Counting the levels of OH⁸⁺ under −32/9 at R = 3

An electron in ℝ³ has H = −½Δ − 8/r_A − 1/r_B in atomic units, with A and B fixed 3 apart. How many states, not counting spin, lie below E = −32/9?

Intervals for energies are rounded outwards (lower ends down, upper ends up). The percentage comes from the printed numbers.

The united atom, of charge 9, has n < 27/8 there, or 1 + 4 + 9 = 14 states. The classical phase space holds 10.6. None of this is a proof.

With ξ = (r_A+r_B)/3, η = (r_B−r_A)/3 and axial angular momentum ±m, 2r_Ar_B(H + 32/9) splits into
X = −∂(ξ²−1)∂ + m²/(ξ²−1) + 16(ξ²−1) − 27ξ and Y = −∂(1−η²)∂ + m²/(1−η²) + 16(1−η²) − 21η.
Its positive prefactor keeps the number of negative directions, so each pair of eigenvalues with αᵢ + βⱼ < 0 is one level under −32/9, whose united-atom name has l = j+m and n = i+l+1. On Laguerre and Legendre series X and Y are diagonal plus squares. Dropping all squares gives αᵢ ≥ 8(2i+m+1) − m²/4 − 35.015625 and βⱼ ≥ l(l+1) − 21. Keeping the squares among the first N and L coefficients raises these floors, and setting the other coefficients to zero gives ceilings. That brackets the number of levels at each m:
N | L | m=0 | m=1 | m=2 | m≥3 | states | time
0 | 0 | 0–18 | 0–11 | 0–6 | 0–3 | 0–58 | 1 ms
2 | 3 | 3–14 | 1–6 | 1–2 | 0 | 7–30 | 3 ms
3 | 5 | 5–8 | 3 | 1 | 0 | 13–16 | 4 ms
4 | 7 | 6 | 3 | 1 | 0 | 14 | 6 ms

Here are the eigenvalues, each certified to a unit in its last place, and the last β with which each α has a negative sum. All of them grow with m, so the first empty m ends the list.
m = 0: α = −21.8, −8.1, 9.5, 30.2, …; β = −11.5, 5.9, 19.1, 24.3, …. −21.8 pairs up to 19.1 (1sσ to 3dσ); −8.1 pairs up to 5.9 (2sσ, 3pσ); 9.5 pairs up to −11.5 (3sσ).
m = 1: α = −16.2, −0.2, 19.0, …; β = −1.9, 13.8, 24.3, …. −16.2 pairs up to 13.8 (2pπ, 3dπ); −0.2 pairs up to −1.9 (3pπ).
m = 2: α = −10.3, 7.6, …; β = 8.0, 21.9, …. −10.3 pairs up to 8.0 (3dδ).
m = 3: α = −4.2, …; β = 18.3, …. No sum is negative.
That makes exactly 6 + 2×(3 + 1) = 14 states.

The last level in is 3sσ, in [−3.80, −3.79], and the first out is 4fσ, in [−2.93, −2.92]. Phase space was 24% too low.

At R = 1.5, X's last terms become 4(ξ²−1) − 13.5ξ, and Y's 4(1−η²) − 10.5η.
m = 0: α = −12.9, −6.4, 3.3, 15.6, …; β = −5.2, 4.4, 10.3, 15.1, …. −12.9 pairs up to 10.3 (1sσ to 3dσ); −6.4 pairs up to 4.4 (2sσ, 3pσ); 3.3 pairs up to −5.2 (3sσ).
m = 1: α = −11.1, −2.4, 8.7, …; β = 0.5, 8.7, 15.1, …. −11.1 pairs up to 8.7 (2pπ, 3dπ); −2.4 pairs up to 0.5 (3pπ).
m = 2: α = −8.9, 1.4, …; β = 6.7, 14.7, …. −8.9 pairs up to 6.7 (3dδ).
m = 3: α = −6.5, …; β = 13.9, …. No sum is negative.
That makes exactly 6 + 2×(3 + 1) = 14 states.

At R = 6, X's last terms become 64(ξ²−1) − 54ξ, and Y's 64(1−η²) − 42η.
m = 0: α = −40.6, −11.2, 22.3, 59.3, …; β = −24.5, 8.9, 38.1, 53.7, …. −40.6 pairs up to 38.1 (1sσ to 3dσ); −11.2 pairs up to 8.9 (2sσ, 3pσ); 22.3 pairs up to −24.5 (3sσ).
m = 1: α = −27.0, 4.6, 39.9, …; β = −6.8, 24.6, 51.4, …. −27.0 pairs up to 24.6 (2pπ, 3dπ); 4.6 pairs up to −6.8 (3pπ).
m = 2: α = −13.2, 20.4, …; β = 10.9, 40.3, …. −13.2 pairs up to 10.9 (3dδ).
m = 3: α = 0.7, …; β = 28.8, …. No sum is negative.
That makes exactly 6 + 2×(3 + 1) = 14 states.